The order of the low levels of Ne₂¹⁸⁺ at R = 0.4 bohr

Two electrons move in the continuum around fixed nuclei: Ne(1) and Ne(2) are a distance R apart, where R = 0.4. In atomic units Ĥ = h₁ + h₂ + 1/r₁₂, with h = −∇²/2 − 10/r_Ne(1) − 10/r_Ne(2). Energies omit the nuclear repulsion, 100/0.4 = 250. The point group is D∞h, of whose rotations about the z axis only multiples of 45° are used to sort the states. Levels are numbered 1¹Σg⁺, 2¹Σg⁺, … in each sector. How much of their order can be proved?

Bounds are rounded outwards (lower ones down, upper ones up). Gaps come from the printed numbers.

The states of h below −10.1 are counted by the eigenvalues above 1 of its Birman–Schwinger kernel. Expanding that in 1300 Sturmians, with a bound on the rest, shows that eigenvalue number 30 is at most 0.964, so there are only 29: 5×σg + 4×σu + 4×πu + 2×πg + 2×δg + δu + φu. Gaussian orbitals |i⟩ approximate those, and 2×σg + πg + σu + πu more allow for correlation. Bounds on their residuals prove h ≥ Σ eᵢ|i⟩⟨i| − 10.1(1 − P), where P projects on all 36. These are the main ones used below, with their radius about the centre of charge and their e:

orbital | √⟨r²⟩ | e
1σg | 0.236 | −79.625
1σu | 0.265 | −69.577
1πu | 0.397 | −35.083
2σg | 0.562 | −28.854
3σg | 0.41 | −28.577
2σu | 0.64 | −24.514
1πg | 0.55 | −23.096
1δg | 0.65 | −19.445

Without repulsion a configuration has its bare energy, the sum of its e. A state with an electron outside P is only known to lie above −79.625 − 10.1 = −89.725, a ceiling on every bound from these orbitals. Bazley's projection restores part of the repulsion: by Cauchy–Schwarz, 1/r₁₂ is at least the operator that is (Q r₁₂ Q)⁻¹ on a set Q of configurations and 0 elsewhere, so that replacement lowers every level. Here Q holds all 1296 products, and the true Ĥ in the same space gives upper bounds (12 s). Each gap is relative to the level's distance below the one-electron ion at −79.608.

level | leading configuration (uncertified) | its bare energy | lower | upper | gap
1¹Σg⁺ | (1σg)² 99% | −79.625 − 79.625 = −159.250 | −155.169 | −154.864 | 0.41%
1³Σu⁺ | 1σg 1σu over 99% | −79.625 − 69.577 = −149.202 | −146.651 | −146.581 | 0.10%
1¹Σu⁺ | 1σg 1σu over 99% | −79.625 − 69.577 = −149.202 | −143.641 | −142.875 | 1.2%
2¹Σg⁺ | (1σu)² 98% | −69.577 − 69.577 = −139.154 | −134.972 | −134.427 | 0.99%
1³Πu | 1σg 1πu over 99% | −79.625 − 35.083 = −114.708 | −112.204 | −112.121 | 0.26%
1¹Πu | 1σg 1πu over 99% | −79.625 − 35.083 = −114.708 | −111.845 | −111.641 | 0.64%
1³Σg⁺ | 1σg 2σg 99% | −79.625 − 28.854 = −108.479 | −106.509 | −106.460 | 0.18%
3¹Σg⁺ | 1σg 2σg 98% | −79.625 − 28.854 = −108.479 | −106.286 | −106.155 | 0.49%
2³Σg⁺ | 1σg 3σg 99% | −79.625 − 28.577 = −108.202 | −105.674 | −105.490 | 0.71%
4¹Σg⁺ | 1σg 3σg 98% | −79.625 − 28.577 = −108.202 | −105.348 | −104.875 | 1.9%
2³Σu⁺ | 1σg 2σu over 99% | −79.625 − 24.514 = −104.139 | −102.341 | −102.286 | 0.24%
2¹Σu⁺ | 1σg 2σu 98% | −79.625 − 24.514 = −104.139 | −102.219 | −102.102 | 0.52%
1³Πg | 1σu 1πu 95% | −69.577 − 35.083 = −104.660 | −102.197 | −102.117 | 0.36%
1¹Πg | 1σu 1πu 86% | −69.577 − 35.083 = −104.660 | −102.180 | −102.078 | 0.45%
2³Πg | 1σg 1πg 95% | −79.625 − 23.096 = −102.721 | −100.629 | −100.502 | 0.61%
2¹Πg | 1σg 1πg 86% | −79.625 − 23.096 = −102.721 | −100.425 | −100.174 | 1.2%
1³Δg | 1σg 1δg over 99% | −79.625 − 19.445 = −99.070 | −97.456 | −97.309 | 0.83%
1¹Δg | 1σg 1δg over 99% | −79.625 − 19.445 = −99.070 | −97.449 | −97.283 | 0.94%
3³Σu⁺ | 1σu 2σg 96% | −69.577 − 28.854 = −98.431 | −96.424 | −96.357 | 0.40%
3¹Σu⁺ | 1σu 2σg 97% | −69.577 − 28.854 = −98.431 | −96.270 | −96.120 | 0.91%

The same calculation puts every other level at −95.768 or above, so exactly 7·1 + 4·2 + 5·3 + 4·6 = 54 states lie lower, counting each level's spin and spatial degeneracy. The proved order is 1¹Σg⁺ < 1³Σu⁺ < 1¹Σu⁺ < 2¹Σg⁺ < 1³Πu < 1¹Πu < 1³Σg⁺ < 3¹Σg⁺ < 2³Σg⁺ < 4¹Σg⁺ < 2³Σu⁺ < {2¹Σu⁺, 1³Πg, 1¹Πg} < 2³Πg < 2¹Πg < {1³Δg, 1¹Δg} < 3³Σu⁺ < 3¹Σu⁺, with overlapping enclosures in braces. Repulsion puts 2³Σu⁺ below 1¹Πg, although 1σg 2σu starts 0.521 above 1σu 1πu.

Separate Temple–Lehmann bounds with correlated Gaussians narrow 1¹Σg⁺ to [−154.872175, −154.872140], 1³Σu⁺ to [−146.5834712, −146.5834180], 1¹Σu⁺ to [−142.898846, −142.898726] and 2¹Σg⁺ to [−134.444964, −134.444869].

Where one configuration makes up at least half of both a triplet and a singlet of the same symmetry, the best of these enclosures test Hund's rule. The means are those of the pure configuration in each spin:

configuration | levels | ⟨r₁₂⟩ | ⟨1/r₁₂⟩ | singlet − triplet | lower level
1σg 1σu | 1³Σu⁺, 1¹Σu⁺ | 0.425, 0.212 | 2.59, 6.41 | [3.6845720, 3.6847452] | triplet
1σg 1πu | 1³Πu, 1¹Πu | 0.449, 0.408 | 2.60, 3.13 | [0.276, 0.563] | triplet
1σg 2σg | 1³Σg⁺, 3¹Σg⁺ | 0.573, 0.563 | 2.04, 2.39 | [0.174, 0.354] | triplet
1σg 3σg | 2³Σg⁺, 4¹Σg⁺ | 0.441, 0.426 | 2.72, 3.36 | [0.142, 0.799] | triplet
1σg 2σu | 2³Σu⁺, 2¹Σu⁺ | 0.639, 0.635 | 1.88, 2.12 | [0.067, 0.239] | triplet
1σu 1πu | 1³Πg, 1¹Πg | 0.447, 0.441 | 2.62, 2.87 | [−0.063, 0.119] | undecided
1σg 1πg | 2³Πg, 2¹Πg | 0.556, 0.551 | 2.16, 2.34 | [0.077, 0.455] | triplet
1σg 1δg | 1³Δg, 1¹Δg | 0.655, 0.653 | 1.76, 1.80 | [−0.140, 0.173] | undecided
1σu 2σg | 3³Σu⁺, 3¹Σu⁺ | 0.583, 0.573 | 2.08, 2.29 | [0.087, 0.304] | triplet